Ising model on the square bilayer, with J₁, J₁′, J₂′, J₃, J₄ and J₅

The infinite square bilayer consists of the integer points (x, y, z) with z = 0 or 1, with metric R² = x² + y² + z². Each site has a spin σ = ±1, and H = Σ J σᵢσⱼ, counting each pair once, with couplings labelled by symmetry class.

class | R² | example | pairs per site
1 | 1 | (0,0,0) to (1,0,0), Δz = 0 | 2
1′ | 1 | (0,0,0) to (0,0,1), Δz = ±1 | 1/2
2′ | 2 | (0,0,0) to (1,1,0), Δz = 0 | 2
3 | 3 | (0,0,0) to (1,1,1) | 2
4 | 4 | (0,0,0) to (2,0,0) | 2
5 | 5 | (0,0,0) to (2,1,0), Δz = 0 | 4

Bound the ground-state energy per site, E₀, for (J₁, J₁′, J₂′, J₃, J₄, J₅) = (5, −5, −4, −3, 3, −4), (−20, −7, 6, 9, −1, 7), (6, −7, 3, 1, 2, 1), (12, −10, 4, 7, 8, 1) and (12, 10, 5, 7, 9, −3).

With spatial averages C = ⟨σᵢσⱼ⟩, the energy per site is E = 2J₁C₁ + (1/2)J₁′C₁′ + 2J₂′C₂′ + 2J₃C₃ + 2J₄C₄ + 4J₅C₅. An inequality that holds in every state of a small cluster can be averaged over all the cluster's symmetry images. That makes it a linear constraint on these moments in any configuration, periodic or not. Below, a, b, c, … are the values on a cluster's sites, in order, and brackets give the classes of their pairs. Each step adds a constraint that the last optimum violates, and minimizes E again. The steps were picked from a wider search, with the final certificate known.

For (5, −5, −4, −3, 3, −4), E = 10C₁ − (5/2)C₁′ − 8C₂′ − 6C₃ + 6C₄ − 16C₅. Term by term, E ≥ −97/2 at the moments (C₁, C₁′, C₂′, C₃, C₄, C₅) = (−1, 1, 1, 1, −1, 1).
On the triangle a (0,0,0), b (1,0,0), c (2,1,0) [ab in class 1; bc in 2′; ac in 5], ⟨(a+b−c)²⟩ = 3 + 2C₁ − 2C₂′ − 2C₅ ≥ 1, as the sum is odd, so L₁ = 1 + C₁ − C₂′ − C₅ ≥ 0. It was −2 at the last optimum; now linear programming gives E ≥ −65/2 at (−1, 1, −1, 1, −1, 1).
On the triangle a (0,0,0), b (2,0,0), c (1,2,0) [ab in 4; ac, bc in 5], (a+b−c)² ≥ 1 gives L₂ = 1 + C₄ − 2C₅ ≥ 0. It was −2; now E ≥ −49/2 at (−1, 1, 0, 1, −1, 0).
On (0,0,0), (2,0,0), (1,1,1) [ac, bc in 3; ab in 4], (a+b−c)² ≥ 1 gives L₃ = 1 − 2C₃ + C₄ ≥ 0. It was −2; now E ≥ −41/2 at (−1, 1, −1, 1, 1, 1).
On (0,0,0), (1,1,0), (0,0,1) [ac in 1′; ab in 2′; bc in 3], (a+b−c)² ≥ 1 gives L₄ = 1 − C₁′ + C₂′ − C₃ ≥ 0. It was −2; now E ≥ −37/2 at (−1, 1, 0, 0, −1, 0).
On (0,0,0), (1,0,0), (2,0,0) [ab, bc in 1; ac in 4], (a+b+c)² ≥ 1 gives L₅ = 1 + 2C₁ + C₄ ≥ 0. It was −2; now E ≥ −107/6 at (−1/3, 1, 1/3, 1/3, −1/3, 1/3).
The certificate is E + 107/6 = (28/3)L₁ + (10/3)L₂ + (7/3)L₃ + (4/3)L₄ + (1/3)L₅ + (7/6)(1 − C₁′), in which no term is negative. From above, a search of periodic cells suggests σ = +1 only where x − y ≡ 0 mod 3 (6-site cell). Per cell 8 of 12, 0 of 3, 4 of 12, 4 of 12, 8 of 12 and 8 of 24 pairs are antiparallel, which matches the optimum, so E₀ = −107/6.
Relative to the ordering energy (a uniformly random configuration’s energy minus this one’s), 107/6, the gap went 172%, 82%, 37%, 15%, 3.7%, 0, and dropping one constraint reopens it to 105% (L₁), 37% (L₂), 26% (L₃), 15% (L₄) or 3.7% (L₅). For general couplings the multipliers are (2J₁ − 2J₂′ − 2J₃ − 4J₄ − 4J₅)/3 on L₁, (J₂′ + J₃ + 2J₄ − J₁ − 4J₅)/3 on L₂, (2J₄ + 2J₅ − J₁ − 2J₂′ − 2J₃)/3 on L₃, (2J₁ + 4J₂′ − 2J₃ − 4J₄ − 4J₅)/3 on L₄, (2J₁ + J₂′ + J₃ + 2J₄ + 2J₅)/3 on L₅ and (4J₃ + 8J₄ + 8J₅ − 4J₁ − 3J₁′ − 8J₂′)/6 on (1 − C₁′). Varying J₃ alone, the proof holds for −4 ≤ J₃ ≤ −1. Below −4 the structure is beaten by σ = +1 everywhere, with moments (1, 1, 1, 1, 1, 1).

For (−20, −7, 6, 9, −1, 7), E = −40C₁ − (7/2)C₁′ + 12C₂′ + 18C₃ − 2C₄ + 28C₅. With L₁ to L₅, E ≥ −207/2 at (1, 1, −1, −1, 1, −1).
On (0,0,0), (1,0,0), (0,1,0) [ab, ac in 1; bc in 2′], (b+c−a)² ≥ 1 gives L₆ = 1 − 2C₁ + C₂′ ≥ 0. It was −2; now E ≥ −159/2 at (1, 1, 1, −1, 1, −1).
On the sites of L₁, (a−b+c)² ≥ 1 gives L₇ = 1 − C₁ − C₂′ + C₅ ≥ 0. It was −2; now E ≥ −413/6 at (1/3, 1, −1/3, −1, 1, −1).
On (0,0,0), (2,1,0), (1,2,0) [bc in 2′; ab, ac in 5], (a+b+c)² ≥ 1 gives L₈ = 1 + C₂′ + 2C₅ ≥ 0. It was −4/3; now E ≥ −115/2 at (1/2, 1, 0, −1, 1, −1/2).
On the sites of L₄, (b+c−a)² ≥ 1 gives L₉ = 1 − C₁′ − C₂′ + C₃ ≥ 0. It was −1; now E ≥ −54 at (1/2, 0, 0, −1, 1, −1/2).
On (0,0,0), (2,0,0), (0,1,0) [ac in 1; ab in 4; bc in 5], (b+c−a)² ≥ 1 gives L₁₀ = 1 − C₁ − C₄ + C₅ ≥ 0. It was −1; now E ≥ −52 at (1/2, 0, 0, −1, 0, −1/2).
On the sites of L₃, (a+b+c)² ≥ 1 gives L₁₁ = 1 + 2C₃ + C₄ ≥ 0. It was −1; now E ≥ −179/4 at (1/2, 1/2, 0, −1/2, 0, −1/2).
On a (0,−1,0), b (0,0,0), c (2,0,0), d (0,1,0), e (1,0,1) [ab, bd in 1; be, ce in a further class 2, with R² = 2; ae, de in 3; ad, bc in 4; ac, cd in 5], ⟨(a−b+c+d+e)²⟩ = 5 − 4C₁ + 4C₃ + 4C₅ ≥ 1, so L₁₂ = 1 − C₁ + C₃ + C₅ ≥ 0. It was −1/2; now E ≥ −75/2 at (1/2, 1, 0, 0, 0, −1/2).
The certificate is E + 75/2 = (45/4)L₆ + L₇ + (21/4)L₈ + (7/2)L₉ + 2L₁₀ + (29/2)L₁₂. Take σ = −1 only where y ≡ 0, 1 mod 4 (8-site cell). Per cell 4 of 16, 0 of 4, 8 of 16, 8 of 16, 8 of 16 and 24 of 32 pairs are antiparallel, which matches the optimum, so E₀ = −75/2.
Relative to the ordering energy, 75/2, the gap went 176%, 112%, 84%, 53%, 44%, 39%, 19%, 0, and dropping one constraint reopens it to 39% (L₆), 1.8% (L₇), 6.7% (L₈), 5.3% (L₁₀) or 19% (L₁₂). Dropping just L₉ costs nothing. As C₁ = 1/2 − (3/8)L₆ − (1/4)L₇ + (1/8)L₈, any configuration within ε of E₀ has 1/2 − (1/4)ε ≤ C₁ ≤ 1/2 + (1/42)ε.

For (6, −7, 3, 1, 2, 1), E = 12C₁ − (7/2)C₁′ + 6C₂′ + 2C₃ + 4C₄ + 4C₅. With L₁ to L₁₂, E ≥ −39/2 at (−1, 1, −1, −1, 1, 0).
On the sites of L₆, (a+b+c)² ≥ 1 gives L₁₃ = 1 + 2C₁ + C₂′ ≥ 0. It was −2; now E ≥ −77/6 at (−1/3, 1, −1/3, −1/3, −1/3, −1/3).
On the centred square a (0,−1,0), b (−1,0,0), c (0,0,0), d (1,0,0), e (0,1,0) [ac, bc, cd, ce in 1; ab, ad, be, de in 2′; ae, bd in 4], ⟨(a+b+c+d+e)²⟩ = 5 + 8C₁ + 8C₂′ + 4C₄ ≥ 1, so L₁₄ = 1 + 2C₁ + 2C₂′ + C₄ ≥ 0. It was −2/3; now E ≥ −23/2 at (−1/2, 1, 0, 0, 0, −1/2).
On a (0,0,0), b (1,0,0), c (2,0,0), d (0,1,0), e (1,1,0), f (2,1,0), g (1,2,0) [ab, ad, bc, be, cf, de, ef, eg in 1; ae, bd, bf, ce, dg, fg in 2′; ac, bg, df in 4; af, ag, cd, cg in 5], ⟨(a+b+c+d+e+f+g)²⟩ = 7 + 16C₁ + 12C₂′ + 6C₄ + 8C₅ ≥ 1, so L₁₅ = 3 + 8C₁ + 6C₂′ + 3C₄ + 4C₅ ≥ 0. It was −3; now E ≥ −17/2 at (−1/2, 1, 0, 0, 0, 1/4).
On the sites of L₁₅, ⟨(a+2b+c+d+2e+f+g)²⟩ = 13 + 32C₁ + 20C₂′ + 8C₄ + 8C₅ ≥ 1, so L₁₆ = 3 + 8C₁ + 5C₂′ + 2C₄ + 2C₅ ≥ 0. It was −1/2; now E ≥ −49/6 at (−1/3, 1, 0, 0, −1/3, 1/6).
The certificate is E + 49/6 = (1/3)L₅ + 2L₉ + (1/3)L₁₄ + (2/3)L₁₅ + (2/3)L₁₆ + (3/2)(1 − C₁′). Take σ = −1 only where 2x − y ≡ 0, 1, 3 mod 6 (12-site cell). Per cell 16 of 24, 0 of 6, 12 of 24, 12 of 24, 16 of 24 and 20 of 48 pairs are antiparallel, which matches the optimum, so E₀ = −49/6.
Relative to the ordering energy, 49/6, the gap went 139%, 57%, 41%, 4.1%, 0, and dropping one constraint reopens it to 1.6% (L₅), 41% (L₉), 0.74% (L₁₄), 16% (L₁₅) or 4.1% (L₁₆). For general couplings the multipliers are (J₁ − 3J₂′ − 3J₃ + 4J₄ − J₅)/3 on L₅, 2J₃ on L₉, (3J₂′ + 3J₃ + 4J₄ − 2J₁ − 7J₅)/3 on L₁₄, (2J₄ + 4J₅ − J₁)/3 on L₁₅, (2J₁ − 4J₄ − 2J₅)/3 on L₁₆ and (−J₁′ − 4J₃)/2 on (1 − C₁′). Varying J₂′ alone, the proof holds for 8/3 ≤ J₂′ ≤ 10/3. Below 8/3 the structure is beaten by σ = −1 only where x + y ≡ 0 mod 2 (4-site cell), with moments (−1, 1, 1, 1, 1, −1). Above 10/3 it is beaten by σ = −1 only where y ≡ 0 mod 2 (4-site cell), with moments (0, 1, −1, −1, 1, 0).

For (12, −10, 4, 7, 8, 1), E = 24C₁ − 5C₁′ + 8C₂′ + 14C₃ + 16C₄ + 4C₅. With L₁ to L₁₆, E ≥ −21 at (0, 1, 0, 0, −1, 0).
The certificate is E + 21 = L₂ + 4L₅ + 5L₉ + (9/2)L₁₁ + 2L₁₄ + (3/2)L₁₅. Take σ = −1 only where x − y ≡ 0, 1 mod 4 (8-site cell). Per cell 8 of 16, 0 of 4, 8 of 16, 8 of 16, 16 of 16 and 16 of 32 pairs are antiparallel, which matches the optimum, so E₀ = −21.
Relative to the ordering energy, 21, dropping one constraint reopens the gap to 14% (L₅), 9.5% (L₉), 43% (L₁₁), 1.7% (L₁₄) or 9.5% (L₁₅). Dropping just L₂ costs nothing. The simpler choice of σ = −1 only where x + y + z ≡ 0 mod 2 (4-site cell) has moments (−1, −1, 1, −1, 1, −1), so the certificate's nonzero terms are L₂ = 4 and L₁₄ = 2, and it lies 4 + 2·2 = 8 above the lower bound.

For (12, 10, 5, 7, 9, −3), E = 24C₁ + 5C₁′ + 10C₂′ + 14C₃ + 18C₄ − 12C₅. With L₁ to L₁₆, E ≥ −30 at (−1/2, −1, 0, −1/2, 0, 1/2).
On the sites of L₄, (a+b+c)² ≥ 1 gives L₁₇ = 1 + C₁′ + C₂′ + C₃ ≥ 0. It was −1/2; now E ≥ −55/2 at (−1/2, −1/2, 0, −1/2, 0, 1/2).
On the sites of L₁₂, ⟨(a+b−c+d+e)²⟩ = 5 + 4C₁ + 4C₃ − 4C₅ ≥ 1, so L₁₈ = 1 + C₁ + C₃ − C₅ ≥ 0. It was −1/2; now E ≥ −26 at (−1/3, −2/3, 0, −1/3, −1/3, 1/3).
On a (0,0,0), b (1,0,0), c (2,0,0), d (0,1,0), e (1,1,0), f (2,1,0), g (1,0,1), add these lines, whose means follow the arrows:
  2(be + de + ef) → 6C₁
  2bg → 2C₁′
  2(bd + bf) → 4C₂′
  2(dg + fg) → 4C₃
  2df + ac → 3C₄
  2eg − (ag + cg) → 0, in class 2
Over 2⁷ states the least sum is −5, so L₁₉ = 5 + 6C₁ + 2C₁′ + 4C₂′ + 4C₃ + 3C₄ ≥ 0. It was −2/3; now E ≥ −73/3 at (−1/3, −1, 1/3, −1/3, −1/3, 1/3).
The certificate is E + 73/3 = (16/3)L₂ + (23/6)L₅ + (4/3)L₁₁ + (4/3)L₁₈ + (5/2)L₁₉. Take σ = −1 only at (0,0,0), (0,1,0), (1,0,1), with periods (1,1,0), (−1,2,0) (6-site cell). Per cell 8 of 12, 3 of 3, 4 of 12, 8 of 12, 8 of 12 and 8 of 24 pairs are antiparallel, which matches the optimum, so E₀ = −73/3.
Relative to the ordering energy, 73/3, the gap went 23%, 13%, 6.8%, 0, and dropping one constraint reopens it to 44% (L₂), 10% (L₅), 11% (L₁₁), 2.7% (L₁₈) or 6.8% (L₁₉). For general couplings the multipliers are (J₂′ + 2J₄ − J₁ − J₃ − 4J₅)/3 on L₂, (8J₁ + 9J₁′ − 32J₂′ − 4J₃ + 8J₄ + 8J₅)/12 on L₅, (2J₃ + 2J₄ + 2J₅ − J₁ − 2J₂′)/3 on L₁₁, J₁′ − 2J₂′ on L₁₇, (2J₁ − 2J₂′ + 2J₃ − 4J₄ − 4J₅)/3 on L₁₈ and (4J₂′ − J₁′)/4 on L₁₉. Varying J₄ alone, the proof holds for 7 ≤ J₄ ≤ 10. Below 7 the structure is beaten by σ = −1 only where 2x + y + 2z ≡ 0, 1 mod 4 (8-site cell), with moments (−1/2, −1, 0, 0, 0, 1/2).

The searches whose results were kept took 0.8 s.